Sums of squares for the self-dual ANNNI chain

Each site n ∈ ℤ has a spin ½, with Pauli matrices Xₙ, Yₙ, Zₙ, and

H = Σₙ [−XₙXₙ₊₁ − Zₙ + ZₙZₙ₊₁ + XₙXₙ₊₂].

Bound the ground-state energy per site, e, by writing H as a constant plus squares.

Bounds are rounded outwards (lower ones down, upper ones up), but values after ≈ are rounded to the nearest. Gaps come from the printed numbers.

Term by term, e ≥ −4. Anticommuting terms do better: (−X₁X₂ − Z₁)² = 2 and (Z₁Z₂ + X₁X₃)² = 2, so e ≥ −√2 − √2 ≥ −2.829.

A square A†A has a nonnegative mean, and a Pauli string's lies in [−1, 1]. Write ≃ for equality once summed over translates.
A = 7 − 3Z₂ + 5Z₁Z₂ − 3X₂X₃ + 5X₂X₄ has A†A = 117 − 30Z₁ − 42Z₂ + 70Z₁Z₂ − 42X₂X₃ − 30X₃X₄ + 70X₂X₄ ≃ 117 − 72Z₁ − 72X₁X₂ + 70Z₁Z₂ + 70X₁X₃.
The summand of H is then ≃ (1/72) A†A − 13/8 + (1/36) Z₁Z₂ + (1/36) X₁X₃, so e ≥ −13/8 − 1/36 − 1/36 = −121/72 ≈ −1.6806.

A better choice:
B = 11 − 9Z₂ − 9Z₃ + 10Z₂Z₃ + X₁X₃ + X₂X₄ has B†B = 385 − 378Z₂ − 378Z₃ + 382Z₂Z₃ + 22X₁X₃ + 22X₂X₄ − 18X₁Z₂X₃ − 18X₂Z₃X₄ + 2X₁X₂X₃X₄ ≃ 385 − 756Z₁ + 382Z₁Z₂ + 44X₁X₃ − 36X₁Z₂X₃ + 2X₁X₂X₃X₄.
C = 2Y₂Y₃ + Z₂Z₃ − 2X₃X₄ − Z₃Z₄ − 6X₁X₃ − 5Y₁Y₃ + 4X₃X₅ has C†C = 87 − 20Y₁Y₂ − 4X₂X₃ − 4Y₃Y₄ − 16X₄X₅ − 60Z₁Z₃ − 2Z₂Z₄ + 24X₁X₄ − 48X₁X₅ ≃ 87 − 20X₁X₂ − 24Y₁Y₂ − 62Z₁Z₃ + 24X₁X₄ − 48X₁X₅.
D = 11 + Z₃ − 10X₂X₃ + 3Y₂Y₃ + 2Z₂Z₃ − 9X₃X₄ + 2Z₃Z₄ + X₁X₃ + 10X₂X₄ has D†D = 421 + 4Z₂ + 22Z₃ + 4Z₄ − 20X₁X₂ − 412X₂X₃ + 106Y₂Y₃ + 104Z₂Z₃ − 398X₃X₄ + 36Y₃Y₄ + 44Z₃Z₄ + 22X₁X₃ + 400X₂X₄ + 8Z₂Z₄ − 18X₁X₄ + 20X₂Z₃X₄ + 20X₁X₂X₃X₄ ≃ 421 + 30Z₁ − 830X₁X₂ + 142Y₁Y₂ + 148Z₁Z₂ + 422X₁X₃ + 8Z₁Z₃ − 18X₁X₄ + 20X₁Z₂X₃ + 20X₁X₂X₃X₄.
E = 10 − 4Z₃ − 2Y₂Y₃ + 4Z₂Z₃ − X₃X₄ + 4Z₃Z₄ + 3X₁X₃ + 4X₃X₅ has E†E = 178 − 32Z₂ − 80Z₃ − 32Z₄ + 16X₂X₃ − 40Y₂Y₃ + 80Z₂Z₃ − 20X₃X₄ + 8Y₃Y₄ + 80Z₃Z₄ − 8X₄X₅ + 60X₁X₃ + 32Z₂Z₄ + 80X₃X₅ − 6X₁X₄ + 24X₁X₅ ≃ 178 − 144Z₁ − 12X₁X₂ − 32Y₁Y₂ + 160Z₁Z₂ + 140X₁X₃ + 32Z₁Z₃ − 6X₁X₄ + 24X₁X₅.
The summand of H is then ≃ 0.00068 B†B + 0.0018 C†C + 0.00111 D†D + 0.00358 E†E − 1.52295 − 0.0037 Z₁ + 0.00026 X₁X₂ + 0.00014 Y₁Y₂ + 0.00316 Z₁Z₂ + 0.00046 X₁X₃ − 0.01184 Z₁Z₃ − 0.00174 X₁X₄ + 0.00048 X₁X₅ + 0.00228 X₁Z₂X₃ − 0.02356 X₁X₂X₃X₄, so e ≥ −1.57057, after subtracting the sizes of the leftover strings.

Matrix-product states of bond dimension χ give e ≤ −1.278 (χ = 2), −1.299 (χ = 4), −1.325 (χ = 8), −1.330 (χ = 16) and −1.331 (χ = 32). From its unrounded means, the best has ⟨B†B⟩ = 47.7, ⟨C†C⟩ = 31, ⟨D†D⟩ = 42 and ⟨E†E⟩ = 20.6. With their weights these contribute 0.032 + 0.056 + 0.047 + 0.074 = 0.209 to its excess of about 0.240 over −1.57057, and the leftover strings the rest. The best product state found has −1.145, which puts the correlation energy at about 0.186. Gaps to −1.331 below are fractions of that.

A semidefinite program finds the best squares built from all strings, of limited length, in a window of sites, with leftover terms of H bounded by their size:

most factors | most sites spanned | window | strings | e ≥ | gap | time
1 | 1 | 4 | 13 | −2.220 | 478% | 0.02 s
1 | 1 | 12 | 37 | −2.214 | 475% | 0.03 s
2 | 2 | 4 | 40 | −1.576 | 132% | 0.03 s
2 | 2 | 10 | 112 | −1.520 | 102% | 0.1 s
2 | 3 | 6 | 100 | −1.428 | 52% | 0.1 s
3 | 3 | 4 | 112 | −1.530 | 107% | 0.09 s
3 | 3 | 6 | 208 | −1.393 | 33% | 0.7 s
2 | 3 | 10 | 184 | −1.415 | 45% | 0.6 s
3 | 3 | 8 | 304 | −1.383 | 28% | 3 s
3 | 4 | 6 | 397 | −1.383 | 28% | 4 s

So −1.383 ≤ e ≤ −1.331. The lower bound comes from the row (3, 4, 6), by a separate certificate that is not printed.

uncertified mean | best row's optimum | trial state
XₙXₙ₊₁ | 0.190 | 0.193
Zₙ | 0.183 | 0.186
ZₙZₙ₊₁ | −0.495 | −0.486
XₙXₙ₊₂ | −0.515 | −0.467
YₙYₙ₊₁ | 0.254 | 0.242
ZₙZₙ₊₂ | 0.468 | 0.439
XₙXₙ₊₃ | −0.163 | −0.163
XₙXₙ₊₄ | 0.424 | 0.310
XₙZₙ₊₁Xₙ₊₂ | −0.249 | −0.231